# Selected configuration interaction with a rigorous bound on everything left out: 5 electrons in 5 orbitals of the ketenyl radical with its C1–C2–O angle at 145°

The ketenyl radical (C₂HO, SMILES [CH]=C=O, with its heavy atoms numbered from the left), with its C1–C2–O angle set to 145°. It lies in the xy plane. Bond lengths in Å: C1–C2 1.25. We keep 5 electrons in 5 localized ROHF/cc-pVDZ orbitals of the doublet, and freeze the other 16. Filled in the mean field: 1 = σ(C1–C2), 2 = π(C1–C2). Half filled: 3 = pz(C1) − pz(O). Empty: 4 = π*(C1–C2), 5 = σ*(C1–C2). The exchange integrals (pq|pq) listed below are rounded up, to keep the repulsion positive.

H = Σ h_pq E_pq + ½ Σ (pq|rs) (E_pq E_rs − δ_qr E_ps), where E_pq = a†_p↑ a_q↑ + a†_p↓ a_q↓. It is defined by these rounded integrals, in millihartree, with h_pq = h_qp and (pq|rs) = (qp|rs) = (rs|pq). Any others are zero.
h11 = −3281, h22 = −2355, h33 = −2184, h44 = −1919, h55 = −1734, h12 = −44, h14 = 63, h15 = −52, h24 = −39, h25 = −36, h45 = 106
(11|11) = 766, (11|22) = 543, (11|33) = 497, (11|44) = 516, (11|55) = 716, (22|22) = 487, (22|33) = 422, (22|44) = 463, (22|55) = 536, (33|33) = 460, (33|44) = 406, (33|55) = 496, (44|44) = 503, (44|55) = 535, (55|55) = 725
(12|12) = 82, (13|13) = 64, (14|14) = 31, (15|15) = 139, (23|23) = 18, (24|24) = 125, (25|25) = 34, (34|34) = 11, (35|35) = 30, (45|45) = 48
(11|12) = 16, (11|14) = −24, (11|15) = −8, (11|24) = −13, (11|25) = 16, (11|45) = −14, (22|12) = 13, (22|14) = −1, (22|15) = 17, (22|24) = 18, (22|25) = 15, (22|45) = −12, (33|12) = 16, (33|14) = −14, (33|15) = 47, (33|24) = 42, (33|25) = 7, (33|45) = −10, (44|12) = −6, (44|14) = 2, (44|15) = −29, (44|24) = −40, (44|25) = 5, (44|45) = −5, (55|12) = 12, (55|14) = −22, (55|15) = −4, (55|24) = −9, (55|25) = 9, (55|45) = −13
(12|14) = −9, (12|15) = 16, (12|24) = 24, (12|25) = 10, (12|45) = 49, (13|23) = 3, (13|34) = −2, (13|35) = 22, (14|15) = −9, (14|24) = −13, (14|25) = 26, (14|45) = −7, (15|24) = 97, (15|25) = 2, (15|45) = −18, (23|34) = 7, (23|35) = 3, (24|25) = −1, (24|45) = −12, (34|35) = −3

Proved bounds are rounded outwards, and the gaps between them come from the printed numbers. Means, estimates and other approximate numbers below are rounded one at a time, so a list of them can miss its exact total in the last digit, and one that shows as zero may just be small.

Let E be the lowest energy of 5 electrons with total spin 1/2. Diagonalizing H among a few configurations gives an upper bound, and second-order perturbation theory estimates what the others add. The aim is to turn that estimate into a lower bound, without using any matrix element between two of the others. Write n1 = E_11, T12 = E_12 + E_21 and so on.

## A cheap bound that depends only on the occupations

Let δn = n − (2, 2, 1, 0, 0), and let X_pq be δn_p for p = q and T_pq for p < q. Let W = ½ Σ (pq|rs) X_pq X_rs, summed over p ≤ q and r ≤ s. Then H − W is a one-electron operator, which is h plus the mean field's Hartree potential, less its Hartree energy and the self-interaction ½ Σ (pr|rq) E_pq:
H − W = −8829.5 − 707 δn1 − 246 δn2 − 177.5 δn3 + 86 δn4 + 778 δn5 + 19.5 T12 + 8 T14 + 6.5 T15 + 25 T24 + 17.5 T25 + 59.5 T45
Completing the square on each T in W leaves a screened repulsion between the δn alone. Rounded, with its diagonal lowered until an exact Cholesky factorization shows that W − W′ is a sum of squares, it is
W′ = 278 δn1² + 225.5 δn2² + 205 δn3² + 239 δn4² + 295 δn5² + 471 δn1 δn2 + 420 δn1 δn3 + 470 δn1 δn4 + 549 δn1 δn5 + 387 δn2 δn3 + 451 δn2 δn4 + 478 δn2 δn5 + 403 δn3 δn4 + 434 δn3 δn5 + 498 δn4 δn5
Squaring a_p ± a_q and its adjoint shows that ±T_pq is at most n_p + n_q, at most 4 − n_p − n_q, and so at most 2. Bound each T in H − W by the first of these if the mean field puts fewer than two electrons in p and q, by the second if it puts more, and otherwise by 2. Then H ≥ M, where
M = −8943.5 − 687.5 δn1 − 226.5 δn2 − 177.5 δn3 + 26.5 δn4 + 718.5 δn5 + W′

From here on, write the occupations in a row, and measure energies from that of the mean-field determinant 22100, which is −8439. M is −504.5 there, so it is a poor bound by itself. But it is positive for most occupations, and only five of the 51 ways to occupy the orbitals with this spin have M ≤ 0:
22100: −504.5, 22010: −259.5, 21200: −412, 21110: −238, 20210: −129.5

## Completing the square on the coupling

Let P project on some chosen occupations, with all their spin couplings, and Q on the rest. Take an energy L below the M of all the rest, and let D = Q (M − L) Q and C = Q H P. Then
H − L = (D + C)† D⁻¹ (D + C) + Q (H − M) Q + [P (H − L) P − C† D⁻¹ C].
The first two terms are nonnegative, so E ≥ L whenever the small matrix in brackets is. That matrix is second-order perturbation theory, with M in its denominators in place of the true energies. In each round below, the matrix in brackets was checked to be positive in exact arithmetic, and the upper bound, which is the lowest eigenvalue of PHP rounded up, was checked too. We stop if the two bounds differ by less than 1 millihartree plus 12% of the upper bound's size. Start with P as the occupations just listed.

## Round 1

P has six states. The upper bound is −0.2, and the highest L that works is −126.7. The lowest eigenvector x of the matrix in brackets has its main weights of about 0.99 on 22100.
For the main occupations outside P, the table shows the length v of the part of Hx that has them, the mean energy H̄ of that part, and how much it lowers the energy of x in perturbation theory and in the bound. The table has up to ten of them, those for which its last column is largest.

| occupations | v | H̄ | M | v²/(H̄ − L) | v²/(M − L) |
| --- | --- | --- | --- | --- | --- |
| 21101 | 6.7 | 1057 | 483 | 0.0 | 0.1 |
| 20120 | 133.6 | 857 | 55.5 | 18.1 | 98.0 |
| 20102 | 33.8 | 2194 | 1555.5 | 0.5 | 0.7 |
| 12101 | 33.1 | 1572 | 925.5 | 0.6 | 1.0 |
| 11120 | 16.0 | 1396 | 551 | 0.2 | 0.4 |
| 11111 | 179.3 | 2207 | 1213 | 13.8 | 24.0 |
| 10121 | 19.0 | 2526 | 1527.5 | 0.1 | 0.2 |
| 02120 | 29.3 | 1926 | 1111.5 | 0.4 | 0.7 |
| 02102 | 138.0 | 3153 | 2403.5 | 5.8 | 7.5 |
| 01112 | 16.7 | 3631 | 2712 | 0.1 | 0.1 |

Summed over everything outside P, with unrounded values, the energy of x is lowered by about 39.8 in perturbation theory and by 132.8 in the bound.
In the table, the difference is largest for 20120, so move that into P.

## Round 2

P has seven states. The upper bound is −18.4, and the highest L that works is −49.2. The lowest eigenvector x of the matrix in brackets has its main weights of about 0.98 on 22100 and 0.02 on 20120.

| occupations | v | H̄ | M | v²/(H̄ − L) | v²/(M − L) |
| --- | --- | --- | --- | --- | --- |
| 20111 | 13.9 | 1493 | 769.5 | 0.1 | 0.2 |
| 20102 | 27.6 | 2194 | 1555.5 | 0.3 | 0.5 |
| 12110 | 5.7 | 917 | 256.5 | 0.0 | 0.1 |
| 12101 | 28.8 | 1515 | 925.5 | 0.5 | 0.9 |
| 11120 | 20.0 | 1396 | 551 | 0.3 | 0.7 |
| 11111 | 160.0 | 2197 | 1213 | 11.4 | 20.3 |
| 02120 | 19.9 | 1926 | 1111.5 | 0.2 | 0.3 |
| 02111 | 12.1 | 2510 | 1721.5 | 0.1 | 0.1 |
| 02102 | 137.7 | 3153 | 2403.5 | 5.9 | 7.7 |
| 00122 | 17.7 | 3984 | 3047.5 | 0.1 | 0.1 |

Summed over everything outside P, with unrounded values, the energy of x is lowered by about 19.0 in perturbation theory and by 30.9 in the bound.
In the table, the difference is largest for 11111 and 02102, so move those into P.

## Round 3

P has 13 states. The upper bound is −35.0, and the highest L that works is −39.6. The lowest eigenvector x of the matrix in brackets has its main weights of about 0.97 on 22100 and 0.02 on 20120.

Summed over everything outside P, with unrounded values, the energy of x is lowered by about 2.6 in perturbation theory and by 4.6 in the bound.
The two bounds are now close, so stop here.

## Result

So −8478.6 ≤ E ≤ −8474.0 is proved for this Hamiltonian. The window is 4.6 millihartree wide, against the 35 by which the upper bound lies below the mean-field determinant. Diagonalizing in floating point gives E ≈ −8476.6, which isn't part of the proof.

# The same method for 5 electrons in 5 orbitals of the ketenyl radical with its C1–C2–O angle at 165°

The ketenyl radical (C₂HO, SMILES [CH]=C=O, with its heavy atoms numbered from the left), with its C1–C2–O angle set to 165°. It lies in the xy plane. Bond lengths in Å: C1–C2 1.25; C2–O 1.18. We keep 5 electrons in 5 localized ROHF/cc-pVDZ orbitals of the doublet, and freeze the other 16. Filled in the mean field: 1 = σ(C1–C2), 2 = π(C1–C2). Half filled: 3 = pz(C1) + pz(C2) − pz(O). Empty: 4 = π*(C1–C2–O), 5 = σ*(C1–C2). The exchange integrals (pq|pq) listed below are rounded up, to keep the repulsion positive.

H = Σ h_pq E_pq + ½ Σ (pq|rs) (E_pq E_rs − δ_qr E_ps), where E_pq = a†_p↑ a_q↑ + a†_p↓ a_q↓. It is defined by these rounded integrals, in units of 5 millihartree, with h_pq = h_qp and (pq|rs) = (qp|rs) = (rs|pq). Any others are zero.
h11 = −659, h22 = −473, h33 = −441, h44 = −374, h55 = −351, h12 = −4, h14 = 4, h15 = −13, h24 = −9, h25 = −2, h45 = 13
(11|11) = 153, (11|22) = 109, (11|33) = 100, (11|44) = 103, (11|55) = 144, (22|22) = 98, (22|33) = 86, (22|44) = 91, (22|55) = 108, (33|33) = 92, (33|44) = 81, (33|55) = 101, (44|44) = 102, (44|55) = 107, (55|55) = 148
(12|12) = 17, (13|13) = 14, (14|14) = 6, (15|15) = 29, (23|23) = 4, (24|24) = 23, (25|25) = 8, (34|34) = 2, (35|35) = 7, (45|45) = 9
(11|12) = 1, (11|14) = −2, (11|15) = −1, (11|24) = −3, (11|25) = 2, (11|45) = 4, (22|12) = 1, (22|15) = 5, (22|24) = 6, (22|25) = 1, (22|45) = 1, (33|12) = 1, (33|15) = 9, (33|24) = 8, (33|45) = 2, (44|12) = 2, (44|14) = −1, (44|15) = −8, (44|24) = −9, (44|25) = 2, (44|45) = 3, (55|12) = −2, (55|14) = −1, (55|24) = −1, (55|25) = 1, (55|45) = 2
(12|14) = −2, (12|15) = 2, (12|24) = 2, (12|25) = 2, (12|45) = 10, (13|35) = 4, (14|15) = 2, (14|24) = 2, (14|25) = 5, (14|45) = −3, (15|24) = 19, (15|25) = −3, (23|34) = 1, (24|25) = −2

Let E be the lowest energy of 5 electrons with total spin 1/2.

## A cheap bound that depends only on the occupations

Let δn = n − (2, 2, 1, 0, 0), and let X_pq be δn_p for p = q and T_pq for p < q. Let W = ½ Σ (pq|rs) X_pq X_rs, summed over p ≤ q and r ≤ s. Then H − W is a one-electron operator, which is h plus the mean field's Hartree potential, less its Hartree energy and the self-interaction ½ Σ (pr|rq) E_pq:
H − W = −1777.5 − 144.5 δn1 − 48 δn2 − 36.5 δn3 + 24 δn4 + 153.5 δn5 + 0.5 T12 + 0.5 T14 + 3 T15 + 7 T24 + 2 T25 + 22.5 T45
Completing the square on each T in W leaves a screened repulsion between the δn alone. Rounded, with its diagonal lowered until an exact Cholesky factorization shows that W − W′ is a sum of squares, it is
W′ = 71.5 δn1² + 46.5 δn2² + 43 δn3² + 48 δn4² + 70.5 δn5² + 106 δn1 δn2 + 97 δn1 δn3 + 100 δn1 δn4 + 137 δn1 δn5 + 82 δn2 δn3 + 93 δn2 δn4 + 106 δn2 δn5 + 83 δn3 δn4 + 98 δn3 δn5 + 105 δn4 δn5
Squaring a_p ± a_q and its adjoint shows that ±T_pq is at most n_p + n_q, at most 4 − n_p − n_q, and so at most 2. Bound each T in H − W by the first of these if the mean field puts fewer than two electrons in p and q, by the second if it puts more, and otherwise by 2. Then H ≥ M, where
M = −1802.5 − 144 δn1 − 47.5 δn2 − 36.5 δn3 + 1.5 δn4 + 131 δn5 + W′

From here on, write the occupations in a row, and measure energies from that of the mean-field determinant 22100, which is −1698. M is −104.5 there, so it is a poor bound by itself. But it is positive for most occupations, and only seven of the 51 ways to occupy the orbitals with this spin have M ≤ 0:
22100: −104.5, 22010: −58.5, 21200: −86, 21110: −54, 21020: −6, 20210: −34.5, 20120: −0.5

## Completing the square on the coupling

In each round below, the matrix in brackets was checked to be positive in exact arithmetic, and the upper bound, which is the lowest eigenvalue of PHP rounded up, was checked too. Start with P as the occupations just listed.

## Round 1

P has eight states. The upper bound is −2.83, and the highest L that works is −9.66. The lowest eigenvector x of the matrix in brackets has its main weights of about 0.99 on 22100.

| occupations | v | H̄ | M | v²/(H̄ − L) | v²/(M − L) |
| --- | --- | --- | --- | --- | --- |
| 20111 | 6.66 | 305.4 | 134.5 | 0.14 | 0.31 |
| 20102 | 6.94 | 437.0 | 296.5 | 0.11 | 0.16 |
| 12101 | 5.13 | 302.0 | 175.5 | 0.08 | 0.14 |
| 11120 | 2.93 | 300.8 | 120 | 0.03 | 0.07 |
| 11111 | 32.08 | 447.9 | 231 | 2.25 | 4.28 |
| 11102 | 4.21 | 536.0 | 369 | 0.03 | 0.05 |
| 02120 | 3.95 | 409.0 | 264.5 | 0.04 | 0.06 |
| 02111 | 2.89 | 512.3 | 351.5 | 0.02 | 0.02 |
| 02102 | 28.79 | 634.0 | 465.5 | 1.29 | 1.74 |
| 00122 | 3.22 | 822.0 | 589.5 | 0.01 | 0.02 |

Summed over everything outside P, with unrounded values, the energy of x is lowered by about 4.01 in perturbation theory and by 6.86 in the bound.
In the table, the difference is largest for 11111 and 02102, so move those into P.

## Round 2

P has 14 states. The upper bound is −6.24, and the highest L that works is −7.22. The lowest eigenvector x of the matrix in brackets has its main weights of about 0.98 on 22100.

| occupations | v | H̄ | M | v²/(H̄ − L) | v²/(M − L) |
| --- | --- | --- | --- | --- | --- |
| 21101 | 1.24 | 207.9 | 85 | 0.01 | 0.02 |
| 20111 | 6.82 | 305.4 | 134.5 | 0.15 | 0.33 |
| 20102 | 7.33 | 437.0 | 296.5 | 0.12 | 0.18 |
| 12101 | 5.34 | 302.1 | 175.5 | 0.09 | 0.16 |
| 11120 | 0.78 | 300.3 | 120 | 0.00 | 0.00 |
| 11102 | 6.01 | 536.0 | 369 | 0.07 | 0.10 |
| 10121 | 3.75 | 530.4 | 289.5 | 0.03 | 0.05 |
| 02120 | 4.64 | 409.0 | 264.5 | 0.05 | 0.08 |
| 02111 | 1.23 | 512.1 | 351.5 | 0.00 | 0.00 |
| 00122 | 6.85 | 822.0 | 589.5 | 0.06 | 0.08 |

Summed over everything outside P, with unrounded values, the energy of x is lowered by about 0.58 in perturbation theory and by 0.99 in the bound.
In the table, the difference is largest for 20111, 20102 and 12101, so move those into P.

## Round 3

P has 19 states. The upper bound is −6.62, and the highest L that works is −6.95. The lowest eigenvector x of the matrix in brackets has its main weights of about 0.98 on 22100.

Summed over everything outside P, with unrounded values, the energy of x is lowered by about 0.22 in perturbation theory and by 0.34 in the bound.
The two bounds are now close, so stop here.

## Result

So −1704.95 ≤ E ≤ −1704.62 is proved for this Hamiltonian. The window is 0.33 wide (about 1.7 millihartree), against the 6.62 by which the upper bound lies below the mean-field determinant. Diagonalizing in floating point gives E ≈ −1704.83, which isn't part of the proof.

# The same method for 5 electrons in 5 orbitals of the ketenyl radical with its C1–C2–O angle at 180°

The ketenyl radical (C₂HO, SMILES [CH]=C=O, with its heavy atoms numbered from the left), with its C1–C2–O angle set to 180°. It lies in the xy plane. Bond lengths in Å: C1–C2 1.25; C2–O 1.18. We keep 5 electrons in 5 localized ROHF/cc-pVDZ orbitals of the doublet, and freeze the other 16. Filled in the mean field: 1 = σ(C1–C2), 2 = π(C1–C2). Half filled: 3 = pz(C1) + pz(C2) − pz(O). Empty: 4 = π*(C1–C2–O), 5 = σ*(C1–C2). The exchange integrals (pq|pq) listed below are rounded up, to keep the repulsion positive.

H = Σ h_pq E_pq + ½ Σ (pq|rs) (E_pq E_rs − δ_qr E_ps), where E_pq = a†_p↑ a_q↑ + a†_p↓ a_q↓. It is defined by these rounded integrals, in millihartree, with h_pq = h_qp and (pq|rs) = (qp|rs) = (rs|pq). Any others are zero.
h11 = −3297, h22 = −2366, h33 = −2210, h44 = −1881, h55 = −1741, h15 = −64, h24 = −43
(11|11) = 764, (11|22) = 544, (11|33) = 502, (11|44) = 515, (11|55) = 725, (22|22) = 492, (22|33) = 429, (22|44) = 453, (22|55) = 544, (33|33) = 460, (33|44) = 405, (33|55) = 506, (44|44) = 507, (44|55) = 536, (55|55) = 744
(12|12) = 82, (13|13) = 67, (14|14) = 29, (15|15) = 142, (23|23) = 19, (24|24) = 115, (25|25) = 35, (34|34) = 10, (35|35) = 31, (45|45) = 44
(11|15) = −9, (11|24) = −16, (22|15) = 26, (22|24) = 29, (33|15) = 45, (33|24) = 37, (44|15) = −39, (44|24) = −46, (55|15) = −3, (55|24) = −6
(12|14) = −10, (12|25) = 12, (12|45) = 53, (13|35) = 22, (14|25) = 28, (14|45) = −13, (15|24) = 97, (23|34) = 7, (25|45) = 2

Let E be the lowest energy of 5 electrons with total spin 1/2.

## A cheap bound that depends only on the occupations

Let δn = n − (2, 2, 1, 0, 0), and let X_pq be δn_p for p = q and T_pq for p < q. Let W = ½ Σ (pq|rs) X_pq X_rs, summed over p ≤ q and r ≤ s. Then H − W is a one-electron operator, which is h plus the mean field's Hartree potential, less its Hartree energy and the self-interaction ½ Σ (pr|rq) E_pq:
H − W = −8876.5 − 721 δn1 − 236.5 δn2 − 181.5 δn3 + 107.5 δn4 + 805 δn5 + 10.5 T15 + 29 T24
Completing the square on each T in W leaves a screened repulsion between the δn alone. Rounded, with its diagonal lowered until an exact Cholesky factorization shows that W − W′ is a sum of squares, it is
W′ = 380 δn1² + 242 δn2² + 222 δn3² + 244 δn4² + 371.5 δn5² + 548 δn1 δn2 + 506 δn1 δn3 + 509 δn1 δn4 + 724 δn1 δn5 + 419 δn2 δn3 + 465 δn2 δn4 + 545 δn2 δn5 + 420 δn3 δn4 + 507 δn3 δn5 + 534 δn4 δn5
Squaring a_p ± a_q and its adjoint shows that ±T_pq is at most n_p + n_q, at most 4 − n_p − n_q, and so at most 2. Bound each T in H − W by the first of these if the mean field puts fewer than two electrons in p and q, by the second if it puts more, and otherwise by 2. Then H ≥ M, where
M = −8955.5 − 721 δn1 − 236.5 δn2 − 181.5 δn3 + 107.5 δn4 + 805 δn5 + W′

From here on, write the occupations in a row, and measure energies from that of the mean-field determinant 22100, which is −8492. M is −463.5 there, so it is a poor bound by itself. But it is positive for most occupations, and only four of the 51 ways to occupy the orbitals with this spin have M ≤ 0:
22100: −463.5, 22010: −128.5, 21200: −363.5, 21110: −98.5

## Completing the square on the coupling

In each round below, the matrix in brackets was checked to be positive in exact arithmetic, and the upper bound, which is the lowest eigenvalue of PHP rounded up, was checked too. Start with P as the occupations just listed.

## Round 1

P has five states. The upper bound is −0.2, and the highest L that works is −66.9. The lowest eigenvector x of the matrix in brackets has its main weights of about 0.99 on 22100.

| occupations | v | H̄ | M | v²/(H̄ − L) | v²/(M − L) |
| --- | --- | --- | --- | --- | --- |
| 20120 | 122.9 | 936 | 308.5 | 15.1 | 40.2 |
| 20102 | 34.7 | 2248 | 1893.5 | 0.5 | 0.6 |
| 12101 | 30.1 | 1576 | 1090 | 0.6 | 0.8 |
| 11111 | 178.3 | 2258 | 1483 | 13.7 | 20.5 |
| 10121 | 12.1 | 2638 | 1918 | 0.1 | 0.1 |
| 02120 | 27.9 | 2008 | 1653.5 | 0.4 | 0.5 |
| 02102 | 141.5 | 3230 | 2698.5 | 6.1 | 7.2 |
| 01112 | 11.5 | 3702 | 3119.5 | 0.0 | 0.0 |

Summed over everything outside P, with unrounded values, the energy of x is lowered by about 36.3 in perturbation theory and by 70.0 in the bound.
In the table, the difference is largest for 20120 and 11111, so move those into P.

## Round 2

P has eleven states. The upper bound is −25.8, and the highest L that works is −34.7. The lowest eigenvector x of the matrix in brackets has its main weights of about 0.98 on 22100.

| occupations | v | H̄ | M | v²/(H̄ − L) | v²/(M − L) |
| --- | --- | --- | --- | --- | --- |
| 20102 | 36.1 | 2248 | 1893.5 | 0.6 | 0.7 |
| 12101 | 28.7 | 1549 | 1090 | 0.5 | 0.7 |
| 10121 | 20.5 | 2649 | 1918 | 0.2 | 0.2 |
| 02120 | 25.6 | 2008 | 1653.5 | 0.3 | 0.4 |
| 02102 | 134.5 | 3230 | 2698.5 | 5.5 | 6.6 |
| 01112 | 5.0 | 3545 | 3119.5 | 0.0 | 0.0 |
| 00122 | 28.4 | 4126 | 3582.5 | 0.2 | 0.2 |

Summed over everything outside P, with unrounded values, the energy of x is lowered by about 7.3 in perturbation theory and by 8.9 in the bound.
In the table, the difference is largest for 02102, so move that into P.

## Round 3

P has twelve states. The upper bound is −31.3, and the highest L that works is −33.6. The lowest eigenvector x of the matrix in brackets has its main weights of about 0.98 on 22100.

Summed over everything outside P, with unrounded values, the energy of x is lowered by about 1.7 in perturbation theory and by 2.2 in the bound.
The two bounds are now close, so stop here.

## Result

So −8525.6 ≤ E ≤ −8523.3 is proved for this Hamiltonian. The window is 2.3 millihartree wide, against the 31.3 by which the upper bound lies below the mean-field determinant. Diagonalizing in floating point gives E ≈ −8525.1, which isn't part of the proof.